Building the Kantorovich potential of three electrons on 8 sites of a square lattice

A finite lattice model has three electrons, at most one per site. The sites are A (0,0), B (1,0), C (1,1), D (2,1), E (1,2), F (2,2), G (1,3), H (2,3):

  A B
    C D
    E F
    G H

The Coulomb pair energy 120/r is rounded to w = 120, 85, 60, 54, 42, 40, 38, 33 at squared distances r² = 1, 2, 4, 5, 8, 9, 10, 13. The mean occupations are ρ = A 0.1, B 0.1, C 0.2, D 0.3, E 0.3, F 0.6, G 0.5, H 0.9. A plan is a mixture of configurations (lists of occupied sites) with these means, and V is the least mean repulsion of any plan. No quantum state with these occupations has less.

The pair energies are
    B   C   D   E   F   G   H
A 120  85  54  54  42  38  33
B     120  85  60  54  40  38
C         120 120  85  60  54
D              85 120  54  60
E                 120 120  85
F                      85 120
G                         120

Given any potential u on the sites, call a configuration's repulsion minus its sum of u its net energy. If c is the lowest of the 56 net energies, averaging gives V ≥ c + Σ u_i ρ_i. Start from the Hartree potential Σ_{j≠i} w_ij ρ_j, rounded: u = A 135, B 166, C 222, D 216, E 269, F 249, G 231, H 193. The lowest is CFG, with c = 230 − 222 − 249 − 231 = −472, so V ≥ −472 + 658.6 = 186.6.

If every lowest configuration has at most k electrons in a set S, but ρ(S) > k, raising u on S by δ gains δ(ρ(S) − k), until a fuller configuration ties. Each step scans many sets for an S with a large gain. It lists the configurations that are lowest, then one that ties with them soonest and its present net energy.
1. S = FH has ρ = 1.5 but gets 1 from CFG. CFH has 2 there, at 259 − 222 − 249 − 193 = −405, so δ = 67. Now u = (135, 166, 222, 216, 269, 316, 231, 260), c = −539, V ≥ 220.1.
2. S = GH has ρ = 1.4 but gets 1 from CFG, CFH. FGH has 2 there, at 325 − 316 − 231 − 260 = −482, so δ = 57. Now u = (135, 166, 222, 216, 269, 316, 288, 317), c = −596, V ≥ 242.9.
3. S = AE has ρ = 0.4 but gets none from CFG, CFH, FGH. EFH has 1 there, at 325 − 269 − 316 − 317 = −577, so δ = 19. Now u = (154, 166, 222, 216, 288, 316, 288, 317), c = −596, V ≥ 250.5.
4. S = BD has ρ = 0.4 but gets none from CFG, CFH, EFH, FGH. BFG has 1 there, at 179 − 166 − 316 − 288 = −591, so δ = 5. Now u = (154, 171, 222, 221, 288, 316, 288, 317), c = −596, V ≥ 252.5.
5. S = A has ρ = 0.1 but gets none from BFG, CFG, CFH, DEH, EFH, FGH. AFG has 1 there, at 165 − 154 − 316 − 288 = −593, so δ = 3. Now u = (157, 171, 222, 221, 288, 316, 288, 317), c = −596, V ≥ 252.8.
6. S = ABCDGH has ρ = 2.1 but gets at most 2 from AFG, BFG, CFG, CFH, DEH, EFH, FGH. CGH has 3 there, at 234 − 222 − 288 − 317 = −593, so δ = 3. Now u = (160, 174, 225, 224, 288, 316, 291, 320), c = −602, V ≥ 253.1.
7. S = ABH has ρ = 1.1 but gets at most 1 from AFG, BFG, CFG, CFH, CGH, DEH, FGH. AFH has 2 there, at 195 − 160 − 316 − 320 = −601, so δ = 1. Now u = (161, 175, 225, 224, 288, 316, 291, 321), c = −603, V ≥ 253.2.

The lowest configurations can now be mixed into ρ, and such a plan attains the bound:
probability | configuration | repulsion | sum of u
0.3 | DEH | 85 + 60 + 85 = 230 | 833
0.3 | FGH | 85 + 120 + 120 = 325 | 928
0.1 | AFH | 42 + 33 + 120 = 195 | 798
0.1 | BFG | 54 + 40 + 85 = 179 | 782
0.1 | CFH | 85 + 54 + 120 = 259 | 862
0.1 | CGH | 60 + 54 + 120 = 234 | 837
Hence V = 0.3·230 + 0.3·325 + 0.1·195 + 0.1·179 + 0.1·259 + 0.1·234 = 253.2, which is 76.46 below the mean field, Σ_{i<j} w_ij ρ_i ρ_j = 329.66. Relative to that 76.46, the gap was 87% initially, 13% after step 2, 0.92% after step 4 and 0.13% after step 6.

An error in the potential leaves the bound valid, at this price:
change | a lowest configuration | change in c | change in Σ u_i ρ_i | loss
u_H + 5 | AFH | −5 | 4.5 | 0.5
u_H − 5 | AFG | 0 | −4.5 | 4.5
u_G + 5 | AFG | −5 | 2.5 | 2.5
u_G − 5 | AFH | 0 | −2.5 | 2.5
u_E + 5 | DEH | −5 | 1.5 | 3.5
u_E − 5 | AFG | 0 | −1.5 | 1.5
u_A + 5 | AFG | −5 | 0.5 | 4.5
u_A − 5 | BFG | 0 | −0.5 | 0.5